A two-dimensional donor in a lens-shaped cavity and an electric field

Hard parabolas keep an electron to r + z < 2 and r − z < 2, with H = −½∇² − 1/r + z, in effective atomic units. Enclose E, the lowest level that is odd in y, in the continuum (y, z) plane.

Bounds are rounded outwards (lower ones down, upper ones up), as are the least and greatest ratios before they are added. Gaps come from the printed numbers.

The cavity runs from z = −1 to 1, so the free atom gives E ≥ −2/9 − 1.

With ξ = r + z, η = r − z and ψ = y f(ξ)g(η), r(H − ε)ψ/ψ = α(ξ) + β(η) − 1, where
  αf = −ξf″ − 1.5f′ + (0.25ξ² − ½εξ)f,
  βg = −ηg″ − 1.5g′ + (−0.25η² − ½εη)g.
For positive f and g that vanish at the wall, min α + min β ≥ 1 proves E ≥ ε, and max α + max β ≤ 1 proves E ≤ ε, since (H − ε)ψ/ψ then has one sign (Barta). Put ξ = 2t in f and η = 2t in g, with derivatives in t from now on. When a quotient's numerator and denominator are expanded in t^j(1 − t)^(n − j), it is a weighted mean of the ratios of their coefficients.

At ε = 2.3:
  αf = −½t f″ − 0.75f′ − (2.3t − t²)f, and a finite α needs f″(1) = −(3/2)f′(1),
  f = (1 − t)(46 + 6t − 31t² + 12t³ − t⁴) = 46 − 40t − 37t² + 43t³ − 13t⁴ + t⁵,
  α = (30 + 16.7t − 71.05t² + 91.05t³ − 58.6t⁴ + 14.3t⁵ − t⁶)/(46 + 6t − 31t² + 12t³ − t⁴),
  with ratios 30/46 ≈ 0.6522, 196.7/282 ≈ 0.6975, 462.45/689 ≈ 0.6712, 573.85/868 ≈ 0.6611, 405.25/599 ≈ 0.6765, 149.55/216 ≈ 0.6924, 21.4/32 ≈ 0.6688.
  βg = −½t g″ − 0.75g′ − (2.3t + t²)g, and a finite β needs g″(1) = −(3/2)g′(1),
  g = (1 − t)(17 + 9t − 7t² − 5t³ + 2t⁴) = 17 − 8t − 16t² + 2t³ + 7t⁴ − 2t⁵,
  β = (6 + 6.9t − 2.2t² − 20.4t³ + 18.5t⁴ + 0.4t⁵ − 2t⁶)/(17 + 9t − 7t² − 5t³ + 2t⁴),
  with ratios 6/17 ≈ 0.3529, 42.9/111 ≈ 0.3865, 122.3/293 ≈ 0.4174, 159.8/397 ≈ 0.4025, 103.1/290 ≈ 0.3555, 37.9/108 ≈ 0.3509, 7.2/16 ≈ 0.4500.
Since 0.652 + 0.350 > 1, E ≥ 2.3.

At ε = 2.5:
  αf = −½t f″ − 0.75f′ − (2.5t − t²)f,
  f = (1 − t)(22 + 5t − 16t² + 5t³) = 22 − 17t − 21t² + 21t³ − 5t⁴,
  α = (12.75 + 10.25t − 35.5t² + 45t³ − 28.5t⁴ + 5t⁵)/(22 + 5t − 16t² + 5t³),
  with ratios 12.75/22 ≈ 0.5795, 74/115 ≈ 0.6435, 133/224 ≈ 0.5938, 127.5/207 ≈ 0.6159, 59.75/92 ≈ 0.6495, 9/16 ≈ 0.5625.
  βg = −½t g″ − 0.75g′ − (2.5t + t²)g,
  g = (1 − t)(33 + 18t − 9t² − 16t³ + 6t⁴) = 33 − 15t − 27t² − 7t³ + 22t⁴ − 6t⁵,
  β = (11.25 − 3.75t + 37.5t² − 78t³ + 49t⁴ + t⁵ − 6t⁶)/(33 + 18t − 9t² − 16t³ + 6t⁴),
  with ratios 11.25/33 ≈ 0.3409, 63.75/216 ≈ 0.2951, 187.5/576 ≈ 0.3255, 259.5/788 ≈ 0.3293, 171.25/579 ≈ 0.2958, 63.75/216 ≈ 0.2951, 11/32 ≈ 0.3438.
Since 0.650 + 0.344 < 1, E ≤ 2.5.

Polynomials fitted to flatten α and β do better, and are checked exactly. Numerical solutions guide the fits and each ε. The ranges are taken at ε ≈ E, and gaps are relative to the rise 2.61 above the free level. Degree 2 gave no enclosure.
degree | range of α | range of β | lower | upper | relative gap | seconds
3 | 0.50 | 0.22 | 1.9 | 3.3 | 0.54 | 0.1
4 | 0.022 | 0.17 | 2.23 | 2.56 | 0.13 | 0.1
6 | 0.0011 | 0.0020 | 2.3877 | 2.3926 | 0.0019 | 0.1
8 | 1.5e-5 | 5.1e-6 | 2.390102 | 2.390134 | 1.2e-5 | 0.1
11 | 6.7e-9 | 9.9e-9 | 2.390117454 | 2.390117481 | 1.0e-8 | 0.2
α and β approach the separation constants 0.6452 and 0.3548 (uncertified).

Varying the coefficient of z:
coefficient of z | lower | upper
−1 | 2.39011 | 2.39012
0 | 2.40575 | 2.40576
1 | 2.39011 | 2.39012
2 | 2.34337 | 2.34338
E is concave in that coefficient, so at 1 the chords give −0.047 ≤ ⟨z⟩ ≤ −0.015.